Electron capture from Li²⁺ (n = 3) into Cl¹⁶⁺ (n = 12)

An electron in ℝ³ has H = −½Δ − 17/r_A − 3/r_B in atomic units, with A and B fixed R apart. In ξ = (r_A+r_B)/R and η = (r_B−r_A)/R, the level 12oδ of ClLi¹⁹⁺ has axial angular momentum m = 2, no node in ξ and 9 nodes in η, and 13qδ has one more in η (the names are those of the united atom). How close do their energies E come for 20 ≤ R ≤ 30?

Bounds are rounded outwards (lower ones down, upper ones up). Percentages and the tables' bounds on the gap come from the printed numbers.

A's n = 12 parabolic state with n₁ = 0, n₂ = 9 has E ≈ −1.003 − 3/R − 486/(17R²) − 256.4/R³, and B's n = 3 state with n₂ = 0 has E ≈ −1/2 − 17/R + 68/R³. To order 1/R these uncertified curves meet at 14/(145/288) = 27.8, and with all their terms at 24.4. Their combinations have 9 + 0 = 9 or 10 nodes in η.

With E = −2p²/R², 2r_Ar_B(H−E) is the sum of X = −∂(ξ²−1)∂ + 4/(ξ²−1) + p²(ξ²−1) − 20Rξ on ξ > 1 and Y = −∂(1−η²)∂ + 4/(1−η²) + p²(1−η²) − 14Rη on |η| < 1. Both levels use X's lowest eigenvalue α, with Y's tenth or eleventh β. Those never coincide, so 12oδ and 13qδ can't cross. As α + β grows with p and vanishes at a level, the level is above a trial energy exactly when α + β > 0 there. On Laguerre and Legendre series, X and Y are diagonal plus a sum of squares. Dropping the squares beyond a cut gives exact floors under α and β, and zeroing the coefficients beyond it gives ceilings.
At R = 24.1 and p = 18.74, 12oδ has α ≤ −411.3 and β ≤ 411.0, so α + β ≤ −0.3, and 13qδ has α ≥ −411.4 and β ≥ 411.8, so α + β ≥ 0.4. In Y, 351.2(1−η²) − 337.4η crests at η = −0.48 with the value 432.2, 21.3 above 12oδ's β ≈ 410.9, so the electron has to tunnel from B to A.

At 24.1, cuts at N Laguerre and L Legendre terms give:
N | L | 12oδ | 13qδ | apart by at least | time
2 | 20 | [−2.35, −1.20] | [−2.09, −1.10] | overlap | 20 ms
3 | 23 | [−1.66, −1.20] | [−1.40, −1.16] | overlap | 20 ms
3 | 26 | [−1.246, −1.208] | [−1.216, −1.199] | overlap | 20 ms
3 | 29 | [−1.2174, −1.2107] | [−1.2129, −1.2059] | overlap | 30 ms
4 | 32 | [−1.21123, −1.21112] | [−1.20641, −1.20630] | 0.00471 | 30 ms
5 | 32 | [−1.21115, −1.21113] | [−1.20633, −1.20630] | 0.0048 | 30 ms

From 20 to 30 the two trade places. The last column has each one's probability (uncertified) of being on B's side of the crest in Y's potential.
R | 12oδ | 13qδ | gap ≤ | on B
20 | [−1.360, −1.359] | [−1.287, −1.286] | 0.074 | 0.92, 0.15
23.5 | [−1.229, −1.228] | [−1.218, −1.217] | 0.012 | 0.88, 0.12
23.9 | [−1.2162, −1.2161] | [−1.2103, −1.2102] | 0.0060 | 0.70, 0.30
24.1 | [−1.211137, −1.211136] | [−1.206310, −1.206309] | 0.00483 | 0.43, 0.57
24.3 | [−1.2072, −1.2071] | [−1.2015, −1.2014] | 0.0058 | 0.17, 0.83
24.7 | [−1.201, −1.200] | [−1.191, −1.190] | 0.011 | 0.03, 0.97
30 | [−1.150, −1.149] | [−1.068, −1.067] | 0.083 | <0.01, >0.99

A table says nothing between its rows, but the product RE falls as R grows, by the virial theorem. So on a stretch [x, y] the gap is at least (y × 13qδ's floor at y − x × 12oδ's ceiling at x)/y. For instance,
on [28, 30], (28×1.164 − 30×1.068)/30 ≥ 0.0184;
on [26.7, 28], (26.7×1.177 − 28×1.109)/28 ≥ 0.0133;
on [25.85, 26.7], (25.85×1.186 − 26.7×1.139)/26.7 ≥ 0.00924;
on [24.141, 24.194], (24.141×1.2102 − 24.194×1.2042)/24.194 ≥ 0.00334;
on [24.09, 24.141], (24.09×1.2113 − 24.141×1.2054)/24.141 ≥ 0.00334;
on [24.037, 24.09], (24.037×1.2126 − 24.09×1.2066)/24.09 ≥ 0.00333;
on [20.6, 21.86], (20.6×1.333 − 21.86×1.247)/21.86 ≥ 0.00916;
on [20, 20.6], (20×1.359 − 20.6×1.274)/20.6 ≥ 0.0454.
24 stretches prove a gap of at least 0.00300, 48 stretches (1.8 s) prove 0.00450, and 92 stretches (3.4 s) prove 0.00475. So the least gap is in [0.00475, 0.00483], which fixes it to 1.7%; its top end is 0.97% of Li²⁺'s n = 3 binding energy.

The slopes of the two series differ by 14/R² − 57.2/R³ − 973/R⁴ = 0.0171 at R = 24.1. With that, Landau–Zener theory (no bound) gives even odds of capture in one passage at the radial speed π(0.00483)²/(2 ln 2 × 0.0171) = 0.0031.